Conserved strings in an Ising model with transverse fields on some sites on a strip of four triangles

Each site has a spin ½ with Pauli matrices X, Y, Z, and a string is a product of these. Find the lowest eigenvalue E₀, and the next, of
  (a) H = −2Z₁Z₂ − 2Z₁Z₃ − 2Z₂Z₃ − 2Z₂Z₄ − 2Z₃Z₄ − 2Z₃Z₅ − 2Z₄Z₅ − 2Z₄Z₆ − 2Z₅Z₆ − 3X₂
  (b) H = Z₁Z₂ + Z₁Z₃ − Z₂Z₃ − Z₂Z₄ + Z₃Z₄ − Z₃Z₅ − Z₄Z₅ + Z₄Z₆ + Z₅Z₆ − X₅
  (c) H = −2Z₁Z₂ − 2Z₁Z₃ − 3Z₂Z₃ − 2Z₂Z₄ − 2Z₃Z₄ − 2Z₃Z₅ − 3Z₄Z₅ − 2Z₄Z₆ − 2Z₅Z₆ − 3X₅

Lower bounds are rounded down. Percentages come from the rounded numbers as printed.

(a) A sum Σ aP of mutually anticommuting strings squares to Σ a², so it is at least −√(Σ a²). Splitting the terms into such groups,
  −3X₂ − 2Z₁Z₂ ≥ −√(9 + 4) = −√13
  −2Z₁Z₃ − 2Z₂Z₃ − 2Z₂Z₄ − 2Z₃Z₄ − 2Z₃Z₅ − 2Z₄Z₅ − 2Z₄Z₆ − 2Z₅Z₆ ≥ −16 (term by term)
and E₀ ≥ −16 − √13 ≥ −19.6056.

The independent strings q₁ = Z₁Z₃, q₂ = Z₁Z₄, q₃ = Z₃Z₅ and q₄ = Z₄Z₆ commute with each other and with every term, so each can be set to ±1. Since Z₂Z₃ = q₁·Z₁Z₂, Z₂Z₄ = q₂·Z₁Z₂, Z₁Z₃ = q₁, Z₃Z₄ = q₁q₂, Z₃Z₅ = q₃, Z₄Z₅ = q₁q₂q₃, Z₄Z₆ = q₄, Z₅Z₆ = q₁q₂q₃q₄,
  H = −2q₁ − 2q₁q₂ − 2q₃ − 2q₁q₂q₃ − 2q₄ − 2q₁q₂q₃q₄ + (−2 − 2q₁ − 2q₂)Z₁Z₂ − 3X₂.
Here Z₁Z₂ and X₂ anticommute. In a sector their sum is traceless, and gives a square root with either sign.

Each row is a sector. Its lowest level is the constant, if any, minus the length of each vector of coefficients.
q₁ q₂ q₃ q₄ | constant | coefficients of Z₁Z₂, X₂ | lowest level
+ + + + | −12 | (−6, −3) | −12 − 3√5 ≈ −18.708
+ + + − | −4 | (−6, −3) | −4 − 3√5 ≈ −10.708
+ + − + | 0 | (−6, −3) | −3√5 ≈ −6.708
+ + − − | 0 | (−6, −3) | −3√5 ≈ −6.708
+ − + + | 0 | (−2, −3) | −√13 ≈ −3.606
+ − + − | 0 | (−2, −3) | −√13 ≈ −3.606
+ − − + | −4 | (−2, −3) | −4 − √13 ≈ −7.606
+ − − − | 4 | (−2, −3) | 4 − √13 ≈ 0.394
− + + + | 4 | (−2, −3) | 4 − √13 ≈ 0.394
− + + − | 4 | (−2, −3) | 4 − √13 ≈ 0.394
− + − + | 0 | (−2, −3) | −√13 ≈ −3.606
− + − − | 8 | (−2, −3) | 8 − √13 ≈ 4.394
− − + + | −8 | (2, −3) | −8 − √13 ≈ −11.606
− − + − | 0 | (2, −3) | −√13 ≈ −3.606
− − − + | 4 | (2, −3) | 4 − √13 ≈ 0.394
− − − − | 4 | (2, −3) | 4 − √13 ≈ 0.394

Each choice of the q's and of the roots' signs holds two states. So E₀ = −12 − 3√5 ≈ −18.7082, with two states. The next level is −8 − √13, and the gap is 4 + 3√5 − √13 ≈ 7.1027. The first bound was 4.8% too low.

(b) Grouping the terms,
  −X₅ − Z₃Z₅ ≥ −√(1 + 1) = −√2
  Z₁Z₂ + Z₁Z₃ − Z₂Z₃ − Z₂Z₄ + Z₃Z₄ − Z₄Z₅ + Z₄Z₆ + Z₅Z₆ ≥ −8 (term by term)
and E₀ ≥ −8 − √2 ≥ −9.4143.

The independent strings q₁ = Z₁Z₂, q₂ = Z₁Z₃, q₃ = Z₂Z₄ and q₄ = Z₃Z₆ commute with each other and with every term, so each can be set to ±1. Since Z₄Z₅ = q₁q₂q₃·Z₃Z₅, Z₅Z₆ = q₄·Z₃Z₅, Z₁Z₂ = q₁, Z₁Z₃ = q₂, Z₂Z₃ = q₁q₂, Z₂Z₄ = q₃, Z₃Z₄ = q₁q₂q₃, Z₄Z₆ = q₁q₂q₃q₄,
  H = q₁ + q₂ − q₁q₂ − q₃ + q₁q₂q₃ + q₁q₂q₃q₄ + (−1 − q₁q₂q₃ + q₄)Z₃Z₅ − X₅.
Here Z₃Z₅ and X₅ anticommute. In a sector their sum is traceless, and gives a square root with either sign.

q₁ q₂ q₃ q₄ | constant | coefficients of Z₃Z₅, X₅ | lowest level
+ + + + | 2 | (−1, −1) | 2 − √2 ≈ 0.586
+ + + − | 0 | (−3, −1) | −√10 ≈ −3.162
+ + − + | 0 | (1, −1) | −√2 ≈ −1.414
+ + − − | 2 | (−1, −1) | 2 − √2 ≈ 0.586
+ − + + | −2 | (1, −1) | −2 − √2 ≈ −3.414
+ − + − | 0 | (−1, −1) | −√2 ≈ −1.414
+ − − + | 4 | (−1, −1) | 4 − √2 ≈ 2.586
+ − − − | 2 | (−3, −1) | 2 − √10 ≈ −1.162
− + + + | −2 | (1, −1) | −2 − √2 ≈ −3.414
− + + − | 0 | (−1, −1) | −√2 ≈ −1.414
− + − + | 4 | (−1, −1) | 4 − √2 ≈ 2.586
− + − − | 2 | (−3, −1) | 2 − √10 ≈ −1.162
− − + + | −2 | (−1, −1) | −2 − √2 ≈ −3.414
− − + − | −4 | (−3, −1) | −4 − √10 ≈ −7.162
− − − + | −4 | (1, −1) | −4 − √2 ≈ −5.414
− − − − | −2 | (−1, −1) | −2 − √2 ≈ −3.414

Each choice of the q's and of the roots' signs holds two states. So E₀ = −4 − √10 ≈ −7.1623, with two states. The next level is −4 − √2, and the gap is −√2 + √10 ≈ 1.7481. The first bound was 31% too low.

(c) Grouping the terms,
  −3X₅ − 3Z₄Z₅ ≥ −√(9 + 9) = −3√2
  −2Z₁Z₂ − 2Z₁Z₃ − 3Z₂Z₃ − 2Z₂Z₄ − 2Z₃Z₄ − 2Z₃Z₅ − 2Z₄Z₆ − 2Z₅Z₆ ≥ −17 (term by term)
and E₀ ≥ −17 − 3√2 ≥ −21.2427.

As before,
  H = −2q₁ − 2q₂ − 3q₁q₂ − 2q₃ − 2q₁q₂q₃ − 2q₁q₂q₃q₄ + (−2 − 3q₁q₂q₃ − 2q₄)Z₃Z₅ − 3X₅.

q₁ q₂ q₃ q₄ | constant | coefficients of Z₃Z₅, X₅ | lowest level
+ + + + | −13 | (−7, −3) | −13 − √58 ≈ −20.616
+ + + − | −9 | (−3, −3) | −9 − 3√2 ≈ −13.243
+ + − + | −1 | (−1, −3) | −1 − √10 ≈ −4.162
+ + − − | −5 | (3, −3) | −5 − 3√2 ≈ −9.243
+ − + + | 5 | (−1, −3) | 5 − √10 ≈ 1.838
+ − + − | 1 | (3, −3) | 1 − 3√2 ≈ −3.243
+ − − + | 1 | (−7, −3) | 1 − √58 ≈ −6.616
+ − − − | 5 | (−3, −3) | 5 − 3√2 ≈ 0.757
− + + + | 5 | (−1, −3) | 5 − √10 ≈ 1.838
− + + − | 1 | (3, −3) | 1 − 3√2 ≈ −3.243
− + − + | 1 | (−7, −3) | 1 − √58 ≈ −6.616
− + − − | 5 | (−3, −3) | 5 − 3√2 ≈ 0.757
− − + + | −5 | (−7, −3) | −5 − √58 ≈ −12.616
− − + − | −1 | (−3, −3) | −1 − 3√2 ≈ −5.243
− − − + | 7 | (−1, −3) | 7 − √10 ≈ 3.838
− − − − | 3 | (3, −3) | 3 − 3√2 ≈ −1.243

Each choice of the q's and of the roots' signs holds two states. So E₀ = −13 − √58 ≈ −20.6158, with two states. The next level is −9 − 3√2, and the gap is 4 − 3√2 + √58 ≈ 7.3731. The first bound was 3.0% too low.